Two electrons in a plane and a fixed charge of 1.5, odd under reflection: finding a lower bound with a short, complete proof

Electrons 1 and 2 move in the xy plane around a fixed nucleus of charge 1.5. Their distances from it are a and b, and from each other u, and ∇ acts on the coordinates of both. E is the lowest level with orbital angular momentum 0 whose spatial wave function is odd under y → −y. In atomic units
  H = −∇²/2 + V, with V = −3/(2a) − 3/(2b) + 1/u.
A large variational calculation gives E ≈ −0.638756 (computed), and the continuum for this symmetry starts at −0.5 (the symmetry rules out s orbitals). The task is to prove a lower bound without a basis set.

Use Hylleraas's coordinates s = a + b, t = a − b and u. Let p = ab, and let c = (a² + b² − u²)/(2ab) be the cosine of the angle at the nucleus. So V = 1/u − 3s/(2p), and the configurations are |t| ≤ u ≤ s. The Cartesian coordinates x₁, y₁, x₂, y₂ are measured from the nucleus. The lowest state is unique and has no nodes beyond those that its symmetry forces, so it is χ times a function of s, t and u that is even in t, where χ = x₁y₂ − y₁x₂. As ∇²χ = 0, ∇²(χf) = χΔf, where Δf = ∇²f + 2∇χ·∇f/χ. Then
  |∇s|² = 2, |∇t|² = 2, |∇u|² = 2, ∇s·∇t = 0, ∇s·∇u = s(1 − c)/u, ∇t·∇u = t(1 + c)/u, Δs = 3s/p, Δt = −3t/p, Δu = 6/u.

The local energy of φ = χ exp(−S) is
  W = Hφ/φ = V + ΔS/2 − |∇S|²/2.
For any state ψ of this form, integration by parts gives ⟨ψ|H − W|ψ⟩ = ∫|∇ψ − ψ∇φ/φ|²/2 ≥ 0, so E ≥ inf W (Barta's inequality). Here S must be finite inside the region. It may have cusps, but no kink across a surface, which would add a delta function to W. To be checked by hand, the proof must be short, so allow at most 30 terms in the numerator of W minus a constant, as one fraction in s, t and u. Limits are for ε → 0⁺. Proved bounds are rounded outwards.

A beam search adds simple terms to S one at a time, within that limit, with constants sized from the variational calculation. At each step it keeps up to three forms of S, judged by their gap to the computed E and the length of the numerator, and in all it tries about 70. The steps below retrace the winning form, and show in hindsight that all but the last fall short of the final bound. Each new term is compared with others that are picked afterwards, from those that do clearly worse, or from the best few of those that are too long for the search.

Start with S = αs, for which
  W = 1/u − α² + 3(α − 1)s/(2p).
A search over simple configurations finds one that bounds inf W from above.
  At s = 1/ε + 2, t = 1/ε, u = 1/ε (electron 1 far away, in line on the same side of the nucleus), W tends to W₁ = −α² + 3α/2 − 3/2.
So inf W ≤ W₁ = −15/16 − (4α − 3)²/16. Whatever the coefficients, that is at most −0.93.

Some candidates for a term βf, with all the coefficients optimized (computed):
  f | terms in the numerator | best β | inf W
  t²/(5 + t²) | 25 | no gain (meaning under about 1% of what is left to gain)
  t² | 7 | no gain
  st²/(s² + t²) | 13 | −0.20 | −0.87
  t²/(3 + s)² | 34 | no gain
  t²/(s + u) | 23 | −0.12 | −0.85
  t²/s | 9 | −0.050 | −0.83
Another candidate within the limit, ln(5 + a) + ln(5 + b), does better at this step. But the winning form has f = t²/s, for which Δf = 4/s + 4t²/s³ − 9t²/(sp), so that S = αs + βt²/s.
The optimum has α ≈ 0.854 and β ≈ −0.0504. To leave room to round the coefficients, aim for E ≥ −0.85.

Round the coefficients to fractions one at a time, optimizing the rest again. Repeat with larger denominators, and keep the shortest proof found. With S = 43s/50 − t²/(20s),
  ∂S/∂s = 43/50 + t²/(20s²)
  ∂S/∂t = −t/(10s)
  ∂S/∂u = 0
  ΔS = −1/(5s) − t²/(5s³) + 129s/(50p) + 9t²/(20sp)
Multiply W + 0.85 by D = 10000s⁴u(s² − t²), which is positive, one part at a time:
  D(V + 0.85) = 10000s⁶ − 60000s⁵u − 10000s⁴t² + 8500s⁶u − 8500s⁴t²u
  DΔS/2 = 50600s⁵u + 9000s³t²u + 1000st⁴u
  D|∇S|²/2 = u(86s² + 5t²)²(s² − t²) + 100s²t²u(s² − t²)
    = 7396s⁶u − 6436s⁴t²u − 935s²t⁴u − 25t⁶u
  N = D(W + 0.85) = 10000s⁶ − 9400s⁵u − 10000s⁴t² + 9000s³t²u + 1000st⁴u + 1104s⁶u − 2064s⁴t²u + 935s²t⁴u + 25t⁶u
Take out squares, and factors that can't be negative in any configuration:
  N = 119s⁴u(s² − t²) + 10000s³(s − u)(s² − t²) + 5u(100s + 197s² + 5t²)(s² − t²)² + 100s⁵u + 500st⁴u
In the final forms, every term is a product of squares and of factors that are nonnegative in the allowed ranges, so W ≥ −0.85 everywhere, and E ≥ −0.85.